A local average in the lattice gas with at most two particles to a bond on the NbO net

The infinite NbO net has sites A, B and C in each cell (x,y,z). The bonds are A–B, A–B(−1,−1,0), A–C, A–C(−1,0,−1), B–C(0,1,0), B–C(0,0,−1) and their translates, where a bare letter means cell 0. Each site holds n = 0 to 2 particles, and cᵢⱼ is 1 if nᵢ + nⱼ > 2 and otherwise 0. The Boltzmann weight has a factor (1 − cᵢⱼ) for each bond. Bound ⟨nᵢ⟩ on site A, averaged over the lattice's symmetries, in any periodic Gibbs state.

Bounds are rounded outwards (lower ones down, upper ones up), and the gaps between them come from the printed numbers.

Averaging over lattice symmetries keeps a state Gibbs. In a Gibbs state any finite set of free sites has Boltzmann probabilities given its boundary (the Dobrushin–Lanford–Ruelle equations), but the boundary's distribution is unknown. So any quantity's average lies between its least and greatest conditional mean, and terms that average to zero by symmetry may be added to it first. The tables give these conditional means, with one boundary state for each distinct row of means, and in each ⟨X⟩ is the wanted average. Boundary states that break an exclusion, or leave the free sites no allowed state, cannot occur and are left out.

Let site 0 = A be free, with the boundary 1 = B, 2 = B(−1,−1,0), 3 = C, 4 = C(−1,0,−1). Take X = n₀, Y = (n₁ + n₂ + n₃ + n₄)/4, V = n₀² and W = (n₁² + n₂² + n₃² + n₄²)/4. By symmetry ⟨X⟩ = ⟨Y⟩ and ⟨V⟩ = ⟨W⟩.
boundary | odds 0:1:2 | X | Y | V | W | X + (6/7)(X − Y) − (6/7)(V − W) | X − (1/3)(X − Y)
0000 | 1:1:1 | 1 | 0 | 5/3 | 0 | 3/7 | 2/3
0001 | 1:1:0 | 1/2 | 1/4 | 1/2 | 1/4 | 0.500 | 0.417
0002 | 1:0:0 | 0 | 1/2 | 0 | 1 | 3/7 | 0.167
0011 | 1:1:0 | 1/2 | 1/2 | 1/2 | 1/2 | 0.500 | 0.500
0012 | 1:0:0 | 0 | 3/4 | 0 | 5/4 | 3/7 | 0.250
0022 | 1:0:0 | 0 | 1 | 0 | 2 | 0.857 | 0.333
0111 | 1:1:0 | 1/2 | 3/4 | 1/2 | 3/4 | 0.500 | 0.583
0112 | 1:0:0 | 0 | 1 | 0 | 3/2 | 3/7 | 0.333
0122 | 1:0:0 | 0 | 5/4 | 0 | 9/4 | 0.857 | 0.417
0222 | 1:0:0 | 0 | 3/2 | 0 | 3 | 1.286 | 0.500
1111 | 1:1:0 | 1/2 | 1 | 1/2 | 1 | 0.500 | 2/3
1112 | 1:0:0 | 0 | 5/4 | 0 | 7/4 | 3/7 | 0.417
1122 | 1:0:0 | 0 | 3/2 | 0 | 5/2 | 0.857 | 0.500
1222 | 1:0:0 | 0 | 7/4 | 0 | 13/4 | 1.286 | 0.583
2222 | 1:0:0 | 0 | 2 | 0 | 4 | 1.714 | 2/3
X + (6/7)(X − Y) − (6/7)(V − W) is least at 0000, 0002 and three other rows, so ⟨X⟩ ≥ 3/7. X − (1/3)(X − Y) is greatest at 0000, 1111 and 2222, so ⟨X⟩ ≤ 2/3.

Using every such identity gives a linear program for the boundary states' probabilities. Each row below adds one set of free sites, which replaces any that it contains. Gaps are relative to |⟨nᵢ⟩|, which is 0.502 at the last row's midpoint.
region added | unknowns | ⟨nᵢ⟩ ≥ | ⟨nᵢ⟩ ≤ | gap | time
each single site | 21 | 0.428 | 0.667 | 48% | 0.01 s
B(−1,−1,0), A | 171 | 0.480 | 0.521 | 8.2% | 0.04 s
A, B, A(1,1,0) | 1,296 | 0.482 | 0.521 | 7.8% | 2 s

In row 2, the range is [0.000, 0.667] from one region and its own symmetries alone, [0.444, 0.582] with identities between single sites and [0.469, 0.535] with those between pairs. With an added weight w^(nᵢ) for each site, row 2 gives [0.436, 0.466] at w = 4/5, [0.453, 0.488] at w = 7/8, [0.507, 0.555] at w = 8/7 and [0.525, 0.577] at w = 5/4.